Weighted clusters for the spin-1/2 Heisenberg model on a modulated hyperkagome lattice, J = (1, 0.8, 0.5, 1)

Spins 1/2 sit on an infinite hyperkagome lattice with a periodic pattern of couplings. Its 3D cell has six sites (A1 to A3, B1 to B3), and B3(0,1,0) is B3 shifted by (0,1,0) cells. Each cell's twelve bonds form four symmetry classes:
class 1, J₁ = 1: A1–B3(0,1,0), A2–B2, A3–B1 (making dimers)
class 2, J₂ = 0.8: A1–B2(0,0,−1), A2–B1(−1,0,0), A3–B3 (making dimers)
class 3, J₃ = 0.5: B1–B2(1,0,0), B1–B3, B2–B3(0,1,1) (making chains)
class 4, J₄ = 1: A1–A2, A1–A3, A2–A3 (making triangles)
H = Σ J Sᵢ·Sⱼ counts each bond once, with ħ = 1. Bound the ground-state energy per site, e.

Bounds are rounded outwards (lower ones down, upper ones up). Gaps and percentages come from the printed numbers.

Let c₁, c₂, c₃, c₄ be the means of ⟨S·S⟩ over each class. Then e = 0.5 c₁ + 0.4 c₂ + 0.25 c₃ + 0.5 c₄. Adding angular momenta shows c₁ + 2c₄ ≥ −5/4 on a three-arm star (A1, A2, A3, B3(0,1,0)), c₁ + c₂ + 2c₄ ≥ −3/2 on a four-arm star (A1, A2, A3, B2(0,0,−1), B3(0,1,0)) and c₁ + c₂ + c₃ ≥ −3/4 on a triangle (B1, A2(1,0,0), B2(1,0,0)). Multiplying by 0.1, 0.15 and 0.25 and summing gives e ≥ −0.5375.

Any state bounds e from above. These repeat a unit along the given cell vectors, perhaps with commuting or disjoint gates on top, so that interval arithmetic can evaluate them on the infinite lattice.
optimized unit | repeated by | e ≤
twelve unentangled spins | (1,1,0) (1,0,1) (0,1,1) | −0.2265
twelve spins with 24 commuting gates exp(−iθSᶻSᶻ), one a bond, in local axes | (1,1,0) (1,0,1) (0,1,1) | −0.3761
one 12-site cluster | (1,1,2) (1,0,0) (0,1,0) | −0.4178
two 12-site clusters joined by six 4-site gates | (1,1,2) (1,−1,0) (0,1,−1) | −0.4221

For Anderson's cluster bound, spread one cell's total couplings, 3 for c₁, 2.4 for c₂, 1.5 for c₃ and 3 for c₄, over the matching terms in a cluster, to make an operator W. Averaged over its symmetry copies, ⟨W⟩ = 6e in the ground state, so e ≥ λ/6 for its lowest eigenvalue λ. The weights can be tuned, and other terms added with weights that cancel over equivalent places, since neither changes that average. These are six of 48 clusters tried with tuned weights, each the best trade-off of bound and simplicity in its size range, except V, picked as a weaker contrast:
I, A1 with its four neighbours and one further site: A1, A2, A3, B2(0,0,−1), B3(0,1,0), B1(0,1,0)
II, A1 with its four neighbours and three further sites: A1, A2, A3, B2(0,0,−1), B3(0,1,0), B1, B3, B1(0,1,0)
III, A1 with its four neighbours and six further sites: A1, A2, A3, B2(0,0,−1), B3(0,1,0), B1(−1,0,0), B2, B1, B3, B1(0,1,0), A3(0,1,0)
IV, a class-4 bond with its five neighbours and six further sites: A1, A2, A3, B1(−1,0,0), B2, B3(0,1,0), B2(0,0,−1), B1, B3, B1(0,1,0), A3(0,1,0), B3(0,1,1), A1(0,0,1)
V, a class-1 bond with its five neighbours and six further sites: A1, B3(0,1,0), B2(0,0,−1), A2, A3, B1(0,1,0), A3(0,1,0), A2(0,0,−1), B1(−1,0,−1), A2(1,1,0), B2(1,1,0), A2(0,1,0), B1(−1,0,0)
VI, a class-4 bond with its five neighbours and seven further sites: A1, A2, A3, B1(−1,0,0), B2, B3(0,1,0), B2(0,0,−1), B1, B3, B1(0,1,0), A3(0,1,0), B3(0,1,1), A1(0,0,1), B1(−1,0,−1)

The table has certified lower bounds on e, with the number of free weights in brackets. The gap is from a row's best bound to the best trial state's energy, relative to that energy's magnitude, 0.4221.
cluster | sites | bonds by class | equal weights | tuned weights | added pair terms | added four-site terms | gap | seconds
I | 6 | 1+1+2+3 | −0.6066 | −0.4448 (3) | none free | none free | 5.4% | <0.1
II | 8 | 2+2+3+3 | −0.5081 | −0.4413 (6) | −0.4391 (10) | −0.4389 (25) | 4.0% | 0.2
III | 11 | 4+4+4+3 | −0.4462 | −0.4348 (11) | −0.4342 (27) | not run | 2.9% | 0.6
IV | 13 | 5+5+5+3 | −0.4520 | −0.4330 (14) | −0.4325 (46) | not run | 2.5% | 6
V | 13 | 4+5+4+4 | −0.5306 | −0.4417 (13) | −0.4397 (33) | not run | 4.2% | 15
VI | 14 | 5+5+6+3 | −0.4879 | −0.4330 (15) | −0.4311 (49) | not run | 2.1% | 11
On VI, tuned weights close 83% of the gap from −0.4879 and added pair terms 2.9%. The 11 sites of III beat the 13 of V by 0.0055.

Number the sites of IV from 1 to 13. Each row's terms share its weight evenly.
for | terms | equal weight | mean in a ground state of that W | tuned weight
c₁ | 1–6 | 0.6 | −0.506 | 1.16
c₁ | 2–5 | 0.6 | −0.506 | 1.16
c₁ | 3–8 | 0.6 | −0.594 | 0.66
c₁ | 10–11 | 0.6 | −0.712 | 0.01
c₁ | 12–13 | 0.6 | −0.712 | 0.01
c₂ | 1–7 | 0.48 | −0.331 | 0.8
c₂ | 2–4 | 0.48 | −0.331 | 0.8
c₂ | 3–9 | 0.48 | −0.243 | 0.56
c₂ | 5–13 | 0.48 | −0.172 | 0.12
c₂ | 6–11 | 0.48 | −0.172 | 0.12
c₃ | 4–5 | 0.3 | 0.213 | 0.65
c₃ | 5–12 | 0.3 | 0.135 | −0.12
c₃ | 6–7 | 0.3 | 0.213 | 0.65
c₃ | 6–10 | 0.3 | 0.135 | −0.12
c₃ | 8–9 | 0.3 | 0.183 | 0.44
c₄ | 1–2 | 1 | −0.239 | 1.11
c₄ | 1–3 | 1 | −0.159 | 0.94
c₄ | 2–3 | 1 | −0.159 | 0.95
Equal weights let c₁ be −0.712 on 10–11 but −0.506 on the equivalent 2–5. Tuning gives these two terms the weights 0.010 and 1.2, and both means become −0.603 in a mixture of the tuned W's lowest states. For total Sᶻ = 1/2, 3/2, 5/2, 7/2, 9/2, W's lowest levels are −2.5980, −2.5801, −2.5506, −2.5131, −1.7340, and no other sector goes below the least of them. With these rounded weights, interval Cholesky factorization proves W ≥ −2.5981, so e ≥ −0.4331. The table's −0.4330 comes from a separate certificate, with the weights tuned to seven decimals.

The best lower bound is the table's entry for VI with added pair terms, whose certificate isn't printed. So −0.4311 ≤ e ≤ −0.4221, which is 0.1956 to 0.2046 below the unentangled state's −0.2265. Diagonalizing 18 sites with periods (1,1,1) (1,0,−1) (0,1,−1) gives an uncertified −0.4293.
uncertified mean | optimum of cluster VI | best trial state | difference × coefficient in e
c₁ | −0.6029 | −0.6706 | −0.0339
c₂ | −0.2074 | −0.0699 | 0.0550
c₃ | 0.1240 | 0.0587 | −0.0163
c₄ | −0.1553 | −0.1470 | 0.0042
The last column adds up to 0.0090, which is cluster VI's gap.

Retuning cluster IV, without added terms, at other values of J₃ gives these bounds, beside its uncertified means:
J₃ | e ≥ | c₁ | c₂ | c₃ | c₄
−0.1 | −0.4884 | −0.51 | −0.36 | 0.21 | −0.16
0.1 | −0.4679 | −0.53 | −0.34 | 0.20 | −0.15
0.3 | −0.4489 | −0.56 | −0.30 | 0.18 | −0.15
0.7 | −0.4263 | −0.59 | −0.06 | −0.06 | −0.18
0.9 | −0.4451 | −0.42 | −0.01 | −0.26 | −0.22
1.3 | −0.5096 | −0.30 | 0.003 | −0.37 | −0.24
Used as a trial state at another J₃, the original ground state has energy e + (0.5 c₃)(J₃ − 0.5), which can't be below that row's bound. Since e ≤ −0.4221, J₃ = 0.7 gives c₃ ≥ (−0.4263 + 0.4221)/0.1 ≥ −0.042 and J₃ = −0.1 gives c₃ ≤ (−0.4884 + 0.4221)/(−0.3) ≤ 0.221.